A lower bound worked in full for HBeNH₂, (4e, 4o)

The model geometry is planar C2v, with these bond lengths in Å: Be–N 1.51; Be–H1 1.34; N–H2, N–H3 1.01. Angles: N–Be–H1 180°, H2–N–Be 125°. H is the Coulomb Hamiltonian of 4 electrons in the 4 natural orbitals of a ¹A₁ CASSCF/cc-pVDZ solution, with 5 inner orbitals (4 a₁, 1 b₁) kept full.

Orbitals (C2v labels; main atomic weights):
1 (a₁): σ(N–H); N 2p 44%, H2/H3 1s 36%
2 (b₂): σ(N–H); N 2p 60%, H2/H3 1s 38%
3 (a₁): σ*(N–H); H2/H3 1s 57%, N 2s 20%
4 (b₂): σ*(N–H); H2/H3 1s 58%, N 2p 36%

With E_pq = Σ_σ a†_pσ a_qσ, and leaving out the constant energy of the nuclei and inner orbitals, H = Σ h_pq E_pq + ½ Σ (pq|rs)(E_pq E_rs − δ_qr E_ps). The integrals below, rounded to whole millihartrees (mEh), define this finite model, whose lower bounds say nothing about the continuum. Those not related to them by permutation symmetry are zero.
h₁₁ = −2535, h₂₂ = −2254, h₃₃ = −1467, h₄₄ = −1382, h₁₃ = 336, h₂₄ = −276
(11|11) = 676, (22|22) = 584, (33|33) = 665, (44|44) = 646, (11|22) = 581, (11|33) = 649, (11|44) = 590, (22|33) = 569, (22|44) = 590, (33|44) = 606
(12|12) = 121, (13|13) = 151, (14|14) = 48, (23|23) = 63, (24|24) = 141, (34|34) = 125
(11|13) = −135, (11|24) = 83, (12|14) = −19, (12|23) = 39, (12|34) = −112, (13|22) = −81, (13|24) = −114, (13|33) = −132, (13|44) = −103, (14|23) = −53, (14|34) = 28, (22|24) = 93, (23|34) = −48, (24|33) = 77, (24|44) = 124

Enclose its lowest singlet energy E by a trial state and a certificate short enough to check.

Energy bounds are rounded outwards (lower ones down, upper ones up), and floors on eigenvalues and the certificate's constant are rounded down. Gaps come from the printed energies.

The determinant Φ with occupations |2200⟩ has E₀ = 2h₁₁ + 2h₂₂ + (11|11) + (22|22) + 4(11|22) − 2(12|12) = −6236. These orthogonal functions have its spin:
E₃₁E₄₂Φ, with squared norm 4 and coupling to Φ 4(13|24) − 2(14|23) = −350
E₃₁²Φ/2, with coupling to Φ (13|13) = 151, lies −2h₁₁ + 2h₃₃ − (11|11) + (33|33) − 4(11|22) + 4(22|33) + 2(12|12) − 2(23|23) = 2193 above it
E₄₂²Φ/2, with coupling to Φ (24|24) = 141
E₃₂²Φ/2, with coupling to Φ (23|23) = 63
E₄₁²Φ/2, with coupling to Φ (14|14) = 48
On Φ and these, H − E₀ has the lower triangle [0; −350, 9186; 151, −232, 2193; 141, −232, 0, 1988; 63, 330, 121, 125, 1867; 48, 330, 125, 121, 0, 2272]. The coefficients 1, 0.04, −0.06, −0.06, −0.03, −0.02 give E ≤ −6236 − 34.0185/1.0149 ≤ −6269.51. Full CI, which is numerically exact, gives E ≤ −6276.122, so the correlation energy E₀ − E is 40.122 mEh.

On 4 electrons, H is a sum over pairs of K = (h + h′)/3 + v, where h and h′ act on the pair's two electrons and v is their repulsion. A singlet has on average 3 singlet and 3 triplet pairs. Each costs at least K's lowest eigenvalue for its spin (the D condition). The normalized pair 11 has 2×(−2535)/3 + 676 = −1014.0, and 12 has (−2535 − 2254)/3 + 581 ± 121. Here are K's blocks, as rounded lower triangles, each with a floor on its eigenvalues that was proved by exact elimination.
Singlet 11, 13, 22, 24, 33, 44: [−1014.0; −32.5, −534.0; 121.0, 55.2, −918.7; −26.9, −165.0, 1.4, −481.0; 151.0, −28.3, 63.0, −67.9, −313.0; 48.0, 39.6, 141.0, 45.3, 125.0, −275.3] ≥ −1115.9
Singlet 12, 14, 23, 34: [−894.3; −28.0, −667.7; 70.0, −226.0, −608.3; −167.0, 37.0, −63.0, −218.7] ≥ −944.7
Triplet 12, 14, 23, 34: [−1136.3; 10.0, −763.7; 8.0, 2.0, −734.3; −61.0, −19.0, −33.0, −468.7] ≥ −1142.2
Triplet 13, 24: [−836.0; −59.0, −763.0] ≥ −868.9
So E ≥ −3×1115.9 − 3×1142.2 = −6774.3, a gap of 1242% of the correlation energy.

Holes give the Q condition. The full shell has the Fock elements F₁₁ = −2535 + 676 + 2×581 − 121 + 2×649 − 151 + 2×590 − 48 = 1461, F₂₂ = −2254 + 584 + 2×581 − 121 + 2×569 − 63 + 2×590 − 141 = 1485, F₃₃ = −1467 + 665 + 2×649 − 151 + 2×569 − 63 + 2×606 − 125 = 2507, F₄₄ = −1382 + 646 + 2×590 − 48 + 2×590 − 141 + 2×606 − 125 = 2522, F₁₃ = −366 and F₂₄ = 328, and the energy tr(h + F) = 337. Its 4 holes have −F for h and the same repulsion, and form 3 singlet and 3 triplet pairs.
Singlet 11, 13, 22, 24, 33, 44: [−298.0; −18.4, −522.7; 121.0, 55.2, −406.0; −26.9, −165.0, −23.1, −604.7; 151.0, −14.1, 63.0, −67.9, −1006.3; 48.0, 39.6, 141.0, 20.7, 125.0, −1035.3] ≥ −1169.2
Singlet 12, 14, 23, 34: [−280.0; −45.3, −689.7; 80.0, −226.0, −698.7; −167.0, 47.0, −80.3, −945.3] ≥ −998.1
Triplet 12, 14, 23, 34: [−522.0; −7.3, −785.7; −2.0, 2.0, −824.7; −61.0, −9.0, −15.7, −1195.3] ≥ −1201.7
Triplet 13, 24: [−824.7; −59.0, −886.7] ≥ −922.4
So E ≥ 337 − 3×1169.2 − 3×1201.7 = −6775.7, a gap of 1245%.

Subtracting squares first does better. Let γ_pq = ⟨E_pq⟩ and Γ_pq,rs = Σ_στ ⟨a†_pσ a†_qτ a_sτ a_rσ⟩ = Γ_qp,sr = Γ_rs,pq in a real state, so that ⟨H⟩ = Σ h_pq γ_pq + ½ Σ (pr|qs) Γ_pq,rs. ‖B‖² is ⟨B†B⟩ summed over any spin components, and P†_pq = a†_p↑a†_q↓ + a†_q↑a†_p↓ (one term if p = q).
s₁ = ‖E₁₂ − 0.75E₃₄ + 0.57E₂₃‖² = γ₂₂ + 0.3249γ₃₃ + 0.5625γ₄₄ + Γ₁₂,₂₁ + 0.3249Γ₂₃,₃₂ + 0.5625Γ₃₄,₄₃ + 1.14Γ₁₃,₂₂ − 1.5Γ₁₄,₂₃ − 0.855Γ₂₄,₃₃
s₂ = ‖P†₂₂ + 0.51P†₁₁ + 0.09P†₄₄ + 0.07P†₃₃‖² = 1.2731 − 0.2601γ₁₁ − γ₂₂ − 0.0049γ₃₃ − 0.0081γ₄₄ + 0.13005Γ₁₁,₁₁ + 0.5Γ₂₂,₂₂ + 0.00245Γ₃₃,₃₃ + 0.00405Γ₄₄,₄₄ + 0.51Γ₁₁,₂₂ + 0.0357Γ₁₁,₃₃ + 0.0459Γ₁₁,₄₄ + 0.07Γ₂₂,₃₃ + 0.09Γ₂₂,₄₄ + 0.0063Γ₃₃,₄₄
s₃ = ‖P†₁₂ + 0.24P†₂₃ − 0.1P†₃₄‖² = 2.1352 − γ₁₁ − 1.0576γ₂₂ − 0.0676γ₃₃ − 0.01γ₄₄ − 0.48γ₁₃ + 0.048γ₂₄ + Γ₁₂,₁₂ + Γ₁₂,₂₁ + 0.0576Γ₂₃,₂₃ + 0.0576Γ₂₃,₃₂ + 0.01Γ₃₄,₃₄ + 0.01Γ₃₄,₄₃ + 0.48Γ₁₂,₂₃ + 0.48Γ₁₂,₃₂ − 0.2Γ₁₂,₃₄ − 0.2Γ₁₂,₄₃ − 0.048Γ₂₃,₃₄ − 0.048Γ₂₃,₄₃
s₄ = ‖E₁₃ − 0.8E₂₄ + 0.14E₃₁ − 0.13E₄₂‖² = 0.0196γ₁₁ + 0.0169γ₂₂ + γ₃₃ + 0.64γ₄₄ + 1.0196Γ₁₃,₃₁ + 0.6569Γ₂₄,₄₂ + 0.28Γ₁₁,₃₃ − 0.484Γ₁₂,₃₄ − 1.6364Γ₁₄,₃₂ + 0.208Γ₂₂,₄₄
s₅ = ‖P†₁₁ − 0.51P†₂₂ + 0.08P†₃₃ − 0.03P†₄₄‖² = 1.2674 − γ₁₁ − 0.2601γ₂₂ − 0.0064γ₃₃ − 0.0009γ₄₄ + 0.5Γ₁₁,₁₁ + 0.13005Γ₂₂,₂₂ + 0.0032Γ₃₃,₃₃ + 0.00045Γ₄₄,₄₄ − 0.51Γ₁₁,₂₂ + 0.08Γ₁₁,₃₃ − 0.03Γ₁₁,₄₄ − 0.0408Γ₂₂,₃₃ + 0.0153Γ₂₂,₄₄ − 0.0024Γ₃₃,₄₄
s₆ = ‖E₂₃ − 0.89E₁₄ + 0.06E₃₂ − 0.05E₄₁‖² = 0.0025γ₁₁ + 0.0036γ₂₂ + γ₃₃ + 0.7921γ₄₄ + 0.7946Γ₁₄,₄₁ + 1.0036Γ₂₃,₃₂ + 0.089Γ₁₁,₄₄ − 0.2068Γ₁₂,₄₃ − 1.786Γ₁₃,₄₂ + 0.12Γ₂₂,₃₃
s₇ = ‖E₃₄ + 0.91E₁₄ − 0.52E₁₂‖² = 0.2704γ₂₂ + 1.8281γ₄₄ − 0.9464γ₂₄ + 0.2704Γ₁₂,₂₁ + 0.8281Γ₁₄,₄₁ + Γ₃₄,₄₃ − 0.9464Γ₁₂,₄₁ − 1.04Γ₁₄,₂₃ + 1.82Γ₁₄,₄₃
s₈ = ‖E₁₃ − 0.59E₁₁ + 0.58E₂₂ + 0.45E₂₄‖² = 0.3481γ₁₁ + 0.3364γ₂₂ + γ₃₃ + 0.2025γ₄₄ − 1.18γ₁₃ + 0.522γ₂₄ + 0.3481Γ₁₁,₁₁ − 0.6844Γ₁₂,₁₂ + Γ₁₃,₃₁ + 0.3364Γ₂₂,₂₂ + 0.2025Γ₂₄,₄₂ − 1.18Γ₁₁,₁₃ − 0.531Γ₁₂,₁₄ + 1.16Γ₁₂,₃₂ + 0.9Γ₁₄,₃₂ + 0.522Γ₂₂,₂₄
s₉ = ‖E₁₄ − 0.6E₂₁‖² = 0.36γ₁₁ + γ₄₄ + 0.36Γ₁₂,₂₁ + Γ₁₄,₄₁ − 1.2Γ₁₁,₂₄
s₁₀ = ‖E₂₄ + 0.8E₁₃ + 0.03E₄₂ + 0.01E₃₁‖² = 0.0001γ₁₁ + 0.0009γ₂₂ + 0.64γ₃₃ + γ₄₄ + 0.6401Γ₁₃,₃₁ + 1.0009Γ₂₄,₄₂ + 0.016Γ₁₁,₃₃ + 0.068Γ₁₂,₃₄ + 1.6006Γ₁₄,₃₂ + 0.06Γ₂₂,₄₄

In ⟨H⟩ − 66.1s₁ − 361s₂ − 157.4s₃ − 338s₄ − 129s₅ − 195s₆ − 36s₇ − 13s₈ − 22.8s₉ − 22s₁₀, these coefficients change:
constant: −1.2731×361 − 2.1352×157.4 − 1.2674×129 ≥ −959.17
γ₁₁: −2535 + 0.2601×361 + 157.4 − 0.0196×338 + 129 − 0.0025×195 − 0.3481×13 − 0.36×22.8 − 0.0001×22 ≈ −2174.55
γ₂₂: −2254 − 66.1 + 361 + 1.0576×157.4 − 0.0169×338 + 0.2601×129 − 0.0036×195 − 0.2704×36 − 0.3364×13 − 0.0009×22 ≈ −1779.62
γ₃₃: −1467 − 0.3249×66.1 + 0.0049×361 + 0.0676×157.4 − 338 + 0.0064×129 − 195 − 13 − 0.64×22 ≈ −2035.32
γ₄₄: −1382 − 0.5625×66.1 + 0.0081×361 + 0.01×157.4 − 0.64×338 + 0.0009×129 − 0.7921×195 − 1.8281×36 − 0.2025×13 − 22.8 − 22 ≈ −1898.59
γ₁₃: 672 + 0.48×157.4 + 1.18×13 ≈ 762.89
γ₂₄: −552 − 0.048×157.4 + 0.9464×36 − 0.522×13 ≈ −532.27
Γ₁₁,₁₁: 338 − 0.13005×361 − 0.5×129 − 0.3481×13 ≈ 222.03
Γ₁₂,₁₂: 581 − 157.4 + 0.6844×13 ≈ 432.5
Γ₁₂,₂₁: 121 − 66.1 − 157.4 − 0.2704×36 − 0.36×22.8 ≈ −120.44
Γ₁₃,₃₁: 151 − 1.0196×338 − 13 − 0.6401×22 ≈ −220.71
Γ₁₄,₄₁: 48 − 0.7946×195 − 0.8281×36 − 22.8 ≈ −159.56
Γ₂₂,₂₂: 292 − 0.5×361 − 0.13005×129 − 0.3364×13 ≈ 90.35
Γ₂₃,₂₃: 569 − 0.0576×157.4 ≈ 559.93
Γ₂₃,₃₂: 63 − 0.3249×66.1 − 0.0576×157.4 − 1.0036×195 ≈ −163.24
Γ₂₄,₄₂: 141 − 0.6569×338 − 0.2025×13 − 1.0009×22 ≈ −105.68
Γ₃₃,₃₃: 332.5 − 0.00245×361 − 0.0032×129 ≈ 331.2
Γ₃₄,₃₄: 606 − 0.01×157.4 ≈ 604.43
Γ₃₄,₄₃: 125 − 0.5625×66.1 − 0.01×157.4 − 36 ≈ 50.24
Γ₄₄,₄₄: 323 − 0.00405×361 − 0.00045×129 ≈ 321.48
Γ₁₁,₁₃: −270 + 1.18×13 = −254.66
Γ₁₁,₂₂: 121 − 0.51×361 + 0.51×129 = 2.68
Γ₁₁,₂₄: −38 + 1.2×22.8 = −10.64
Γ₁₁,₃₃: 151 − 0.0357×361 − 0.28×338 − 0.08×129 − 0.016×22 ≈ 32.8
Γ₁₁,₄₄: 48 − 0.0459×361 + 0.03×129 − 0.089×195 ≈ 17.95
Γ₁₂,₁₄: 166 + 0.531×13 ≈ 172.9
Γ₁₂,₂₃: 78 − 0.48×157.4 ≈ 2.45
Γ₁₂,₃₂: −162 − 0.48×157.4 − 1.16×13 ≈ −252.63
Γ₁₂,₃₄: −228 + 0.2×157.4 + 0.484×338 − 0.068×22 ≈ −34.42
Γ₁₂,₄₁: −38 + 0.9464×36 ≈ −3.93
Γ₁₂,₄₃: −106 + 0.2×157.4 + 0.2068×195 ≈ −34.19
Γ₁₃,₂₂: 78 − 1.14×66.1 ≈ 2.65
Γ₁₃,₄₂: −106 + 1.786×195 = 242.27
Γ₁₄,₂₃: −224 + 1.5×66.1 + 1.04×36 = −87.41
Γ₁₄,₃₂: −228 + 1.6364×338 − 0.9×13 − 1.6006×22 = 278.19
Γ₁₄,₄₃: 56 − 1.82×36 = −9.52
Γ₂₂,₂₄: 186 − 0.522×13 ≈ 179.21
Γ₂₂,₃₃: 63 − 0.07×361 + 0.0408×129 − 0.12×195 ≈ 19.59
Γ₂₂,₄₄: 141 − 0.09×361 − 0.208×338 − 0.0153×129 − 0.06×22 ≈ 34.91
Γ₂₃,₃₄: −96 + 0.048×157.4 ≈ −88.44
Γ₂₃,₄₃: 154 + 0.048×157.4 ≈ 161.56
Γ₂₄,₃₃: −96 + 0.855×66.1 ≈ −39.48
Γ₃₃,₄₄: 125 − 0.0063×361 + 0.0024×129 ≈ 123.04
Sharing each, unrounded, among its equal moments gives new integrals, and a new K.
Singlet 11, 13, 22, 24, 33, 44: [−1005.65; −0.26, −975.00; 2.68, 1.87, −1005.71; −7.52, 9.14, 1.27, −741.76; 32.80, −6.86, 19.59, −27.92, −694.48; 17.95, 39.60, 34.91, 49.91, 123.04, −622.77] ≥ −1009.41
Singlet 12, 14, 23, 34: [−1006.00; −4.23, −927.27; 2.06, 95.39, −874.96; −34.31, 19.39, −52.16, −656.63] ≥ −1009.42
Triplet 12, 14, 23, 34: [−765.12; −0.30, −608.16; 0.39, −182.80, −548.47; −0.12, 28.91, −36.29, −757.12] ≥ −765.13
Triplet 13, 24: [−533.58; −233.14, −530.39] ≥ −765.14
So E ≥ −959.17 − 3×1009.42 − 3×765.14 = −6282.85, a gap of 17%, and with the short trial state −6282.85 ≤ E ≤ −6269.51.

What each square buys, with the weights optimized afresh each time:
square | E ≥ with those up to it | E ≥ with all but it
s₁ | −6571 | −6327.5
s₂ | −6462.9 | −6526
s₃ | −6353.3 | −6364.3
s₄ | −6318.4 | −6347.8
s₅ | −6302.4 | −6295.8
s₆ | −6295.3 | −6290.4
s₇ | −6291.5 | −6294.6
s₈ | −6284.7 | −6290.0
s₉ | −6282.8 | −6284.7
s₁₀ | −6282.4 | −6282.8

A semidefinite program over all squares of aa, a†a† and a†a (DQG) certifies −6277.180 (a gap of 2.6%, in 0.03 s). Adding T1 and T2′, the sums of two squares of cubic operators whose three-electron terms cancel, gives −6276.137 (a gap of 0.037%, in 0.08 s).